Temple and Lehmann bounds for a sum of two powers in the s wave

In the continuum in three dimensions, H = −∇² + V(r) (ħ = 1, mass ½), with V(r) = r^(3/2) − 1/√r. Bound the lowest level E with ℓ = 0, using N-term polynomials in r times r e^(−1.25r) or in r² times r e^(−0.4r²) as reduced radial functions. Errors are relative to the kinetic energy.

Bounds are rounded outwards (lower ones down, upper ones up), and Temple's parameter ρ is rounded down. Errors and the gap come from the printed numbers.

Temple's bound, E ≥ ⟨H⟩ − σ²/(ρ − ⟨H⟩) with σ² = ⟨H²⟩ − ⟨H⟩², follows from (H − E)(H − ρ) ≥ 0. It needs a ρ above ⟨H⟩ and no higher than the rest of this sector's spectrum. Interval arithmetic shows V ≥ 11.372 − 0.006561/sinh²(0.27r) − 12.301875 sech²(0.27r). That Pöschl–Teller potential, a constant plus α²s(s − 1)/sinh²(αr) − α²b(b + 1) sech²(αr) with α = 0.27, s = 0.9 and b = 12.5, adds −α²(b − s − 2n)² to that constant for n nodes. It therefore has its second level at 11.372 − (0.27·9.6)² ≈ 4.654, so take ρ = 4.6. For reference, node counting gives 1.726977 < E < 1.726978, with a kinetic energy near 1.31. The tables give the N-term Ritz upper bound, that state's variance and Temple bound, and Lehmann's lower bound. Brackets give errors from the middle of the node count's interval.

For u = r e^(−1.25r), Hu/u = 2.5/r − 1/√r − 1.5625 + r^(3/2). ⟨1/r⟩ = 5/4 = 1.25, ⟨1/√r⟩ = 3√10 √π/16 ≈ 1.05094 and ⟨r^(3/2)⟩ = 21√10 √π/80 ≈ 1.47131, so ⟨H⟩ ≈ 1.98287. The square is 6.25/r² − 5/r^(3/2) − 6.8125/r + 3.125/√r + 2.44140625 + 5√r − 2r − 3.125r^(3/2) + r³, so ⟨H²⟩ ≈ 19.5313 − 8.7578 − 8.5156 + 3.2842 + 2.4414 + 5.2547 − 2.4000 − 4.5978 + 3.8400 ≈ 10.080 and σ² ≈ 6.148. Temple subtracts 6.148/2.617 ≈ 2.349.
With u normalized and ru added, the matrices of 1, H and H² are S ≈ [[1, 1.2], [1.2, 1.92]], H ≈ [[1.98287, 2.22242], [2.22242, 5.35508]] and G ≈ [[10.0802, 1.0553], [1.0553, 24.6954]]. From the unrounded entries, Ritz's equation is λ² − 7.97580λ + 11.8318 ≈ 0. Lehmann's bound, the best Temple bound in the span, is the root below ρ of det(G − ρH − λ(H − ρS)), here λ² − 36.0446λ + 47.3322 ≈ 0.
N | Ritz | its σ² | its Temple bound | Lehmann
1 | 1.99 (20%) | 6.15 | −0.37 (160%) | −0.37 (160%)
2 | 1.98 (19%) | 4.62 | 0.21 (116%) | 1.36 (28%)
3 | 1.772 (3.4%) | 0.412 | 1.62 (8.2%) | 1.685 (3.2%)
4 | 1.7353 (0.64%) | 0.480 | 1.56 (13%) | 1.695 (2.4%)
6 | 1.7297 (0.21%) | 0.0716 | 1.704 (1.8%) | 1.7221 (0.37%)
8 | 1.72722 (0.019%) | 0.03515 | 1.714 (0.99%) | 1.7249 (0.16%)
At N = 8 (0.1 s), the Ritz state's innermost 1% of probability carries 88% of σ², and its outermost 1% carries 2%. The node count's ρ = 4.76 would take Lehmann's bound to 1.7255 (0.11%).

For u = r e^(−0.4r²), Hu/u = −1/√r + 2.4 + r^(3/2) − 0.64r². ⟨1/√r⟩ ≈ 0.967272, ⟨r^(3/2)⟩ ≈ 1.51136 and ⟨r²⟩ = 15/8 = 1.875, so ⟨H⟩ ≈ 1.74409. The square is 1/r − 4.8/√r + 5.76 − 2r + 6.08r^(3/2) − 3.072r² + r³ − 1.28r^(7/2) + 0.4096r⁴, so ⟨H²⟩ ≈ 1.009253 − 4.642906 + 5.760000 − 2.523133 + 9.189084 − 5.760000 + 3.153916 − 5.440905 + 2.400000 ≈ 3.14531 and σ² ≈ 0.10346. Temple subtracts 0.10346/2.8559 ≈ 0.03623.
Adding r²u gives S ≈ [[1, 1.875], [1.875, 5.85938]], H ≈ [[1.74409, 3.48934], [3.48934, 18.174]] and G ≈ [[3.14531, 7.26836], [7.26836, 70.303]]. From the unrounded entries, Ritz's equation is λ² − 6.53153λ + 8.32924 ≈ 0. Lehmann's is λ² − 7.22527λ + 9.42308 ≈ 0.
N | Ritz | its σ² | its Temple bound | Lehmann
1 | 1.7441 (1.3%) | 0.1035 | 1.707 (1.5%) | 1.707 (1.5%)
2 | 1.738 (0.84%) | 0.0868 | 1.707 (1.5%) | 1.707 (1.5%)
3 | 1.7301 (0.24%) | 0.0441 | 1.714 (0.99%) | 1.7170 (0.76%)
4 | 1.7286 (0.12%) | 0.03102 | 1.7177 (0.71%) | 1.7185 (0.65%)
6 | 1.72756 (0.044%) | 0.0184 | 1.7211 (0.45%) | 1.7214 (0.43%)
8 | 1.72727 (0.022%) | 0.0130 | 1.7227 (0.33%) | 1.7228 (0.32%)
At N = 8 (0.1 s), the Ritz state's innermost 1% of probability carries 65% of σ², and its outermost 1% carries 5%.

With ρ = 4.6, the tables give at best 1.7249 ≤ E ≤ 1.72722, a gap of 0.18%.